Bosons with frustrated hopping on the checkerboard lattice at fixed chemical potential: moment bootstrap

Each site of the infinite checkerboard lattice (a square lattice with both diagonals in every second square) holds any number of bosons, n = b†b. A site has 4 square bonds and 2 diagonal bonds.
H = Σ_square (b_i†b_j + h.c.) + 2 Σ_diagonal (b_i†b_j + h.c.) + 10 Σ n_i(n_i − 1) − 4 Σ n_i.
Bound e, the lowest energy per site over all particle numbers.

Bounds and proved ranges are rounded outwards (lower ends down, upper ends up). Gaps come from the rounded bounds.

For a first lower bound, dropping (b_i + b_j)†(b_i + b_j) ≥ 0 from every bond leaves 10n(n − 1) − 12n on each site. For n = 0, 1, 2, … this convex function starts 0, −12, −4, 24, so e ≥ −12.

Trial states give the upper bounds −4.24 from a mean-field product with ⟨n⟩ = 0.89 and |⟨b⟩| = 0.56; −4.54 from a product of clusters of 3 sites.

The bootstrap works with the moments of a large periodic lattice's ground state, which stays a ground state when averaged over the space group, complex conjugation and the global phase. Let 1 be a neighbour of site 0 across a square bond and 2 be a neighbour across a diagonal bond, and average over the choices. Then
e = −4⟨n⟩ + 10⟨b†²b²⟩ + 4⟨b₀†b₁⟩ + 4⟨b₀†b₂⟩.
Minimizing this under constraints that the ground state obeys gives a lower bound. For any operators O, the matrix ⟨O†O′⟩ is positive (positivity), and ⟨[H, O]⟩ = 0 (stationarity). As no O can lower the energy, the matrix G(O, O′) = ½⟨O†[H, O′] + O′†[H, O]⟩ is positive too (stability). For example,
G(b, b) = 4⟨n⟩ − 20⟨b†²b²⟩ − 4⟨b₀†b₁⟩ − 4⟨b₀†b₂⟩
G(b†, b†) = −4 + 36⟨n⟩ + 20⟨b†²b²⟩ + 4⟨b₀†b₁⟩ + 4⟨b₀†b₂⟩
G(n, n) = −4⟨b₀†b₁⟩ − 4⟨b₀†b₂⟩
G(b², b²) = −12⟨b†²b²⟩ − 40⟨b†³b³⟩ − 8⟨b₀†²b₀b₁⟩ − 8⟨b₀†²b₀b₂⟩
G(b†b², b†b²) = −16⟨b†²b²⟩ − 56⟨b†³b³⟩ − 20⟨b†⁴b⁴⟩ − 8⟨b₀†²b₀b₁⟩ − 8⟨b₀†²b₀b₂⟩ − 4⟨b₀†³b₀²b₁⟩ − 4⟨b₀†³b₀²b₂⟩
G(b†², b†²) = 24 + 288⟨n⟩ + 252⟨b†²b²⟩ + 40⟨b†³b³⟩ + 16⟨b₀†b₁⟩ + 16⟨b₀†b₂⟩ + 8⟨b₀†²b₀b₁⟩ + 8⟨b₀†²b₀b₂⟩
G(b, b†b²) = −16⟨b†²b²⟩ − 20⟨b†³b³⟩ − 4⟨b₀†²b₀b₁⟩ − 4⟨b₀†²b₀b₂⟩

The first rung is positivity for the operators 1, b₀², b₀³, and b, b† and n on site 0 and its 6 neighbours. Later rungs add stationarity and stability, which grow with the moments in use, and these groups of operators with their adjoints (not counting any that the first rung has):
hops (12 operators): b_i†b_j, n_j on bonds at site 0
far (32 operators): b within two steps
cubics (62 operators): b_i, n_i b_i, n_i b_j, b_i†b_j² on the hops' bonds
pairs (25 operators): b_i², b_i b_j there
quartics (37 operators): b_i†²b_i², b_i†²b_i b_j, n_i n_j there
integers: ⟨O†(n₀ − m)(n₀ − m − 1)O′⟩ is positive, for m = 0…3 and O of degree 2 or less
Each dual certificate is checked in interval arithmetic. Its residual is controlled by a priori bounds ⟨b†ᵏbᵏ⟩ ≤ 1.6, 0.97, 0.63, 0.51, … for k = 1, 2, …, which follow from G(bᵏ, bᵏ) ≥ 0.

Each row keeps the earlier constraints. Where there was a choice, the first column shows the gap that each candidate would leave, and the best was taken. Gaps to −4.54 are relative to the size of the best trial state's hopping energy, which is 1.30.
gap if added | added | moments | largest matrix | e ≥ | gap | seconds (other candidates excluded)
– | first rung | 15 | 8 | −8.01 | 267% | 0.03
– | stationarity and stability | 28 | 8 | −8.01 | 267% | 0.03
hops 109%, far 267%, cubics 68%, pairs 267%, quartics 267%, integers 266% | cubics | 142 | 38 | −5.43 | 68% | 0.1
hops 62%, far 63%, pairs 62%, quartics 65%, integers 54% | integers | 252 | 38 | −5.24 | 54% | 0.3
hops 53%, far 46%, pairs 54%, quartics 54% | far | 364 | 54 | −5.14 | 46% | 0.8
hops 46%, pairs 45%, quartics 46% | pairs | 439 | 54 | −5.13 | 45% | 2
hops 45%*, quartics 45% | quartics | 512 | 54 | −5.12 | 45% | 1
– | hops | 1562 | 57 | −5.11 | 44% | 16
The last rung has 159 stationarity equations. Its gap is 85% without stability, 56% without cubics, 49% without far, 45%* without quartics, 45% without hops, 45% without integers and still 44% without stationarity or without pairs. An asterisk means that the solver stalled short of the optimum, and the entry is the best that was certified with those constraints or some of them.

Some optimal moments of the first and last rungs follow. They are uncertified, and quantities at an optimum use their unrounded values. Extremizing a moment on the last rung, with the energy held below the best trial state's, proves a range for it. A dash marks a first-rung moment that isn't in e, or a range that wasn't calculated.
moment | first rung | last rung | proved range
⟨n⟩ | 1.00 | 0.98 | 0.75 to 1.03
⟨b†²b²⟩ | 0.000 | 0.086 | 0.032 to 0.128
⟨b₀†b₁⟩ | 0.00 | −0.07 | −0.20 to 0.03
⟨b₀†b₂⟩ | −1.000 | −0.442 | –
⟨n₀n₁⟩ | – | 0.959 | –
⟨b†³b³⟩ | – | 0.002 | –
At the last optimum, G(b, b†b²)² ≤ G(b, b) G(b†b², b†b²) reads 0.446² ≤ 4.24 × 0.499. The bounds leave open whether the density is exactly 1. In all, −5.11 ≤ e ≤ −4.54. Fitted to the last rung's moments, the operator A ≈ b₀ + 5.17n₀b₀ + 0.63 Σ_square b_j + 1.16 Σ_diagonal b_j − 0.035n₀ Σ_square b_j − 0.04n₀ Σ_diagonal b_j + 0.48 Σ_square n_j b_j + 0.43 Σ_diagonal n_j b_j has ⟨A†A⟩ = 0.0016 before rounding, against 0.98 for its first term alone, so its square is a nearly tight constraint.

With stationarity, stability, cubics, integers and far added, at other chemical potentials:
coefficient of Σ n | e ≥ | trial state's e | ⟨n⟩
1 | −1.20 | −0.83 | 0.31 to 0.78
−9 | −10.20 | −9.52 | 0.90 to 1.18
−14 | −15.83 | −14.79 | 0.97 to 1.55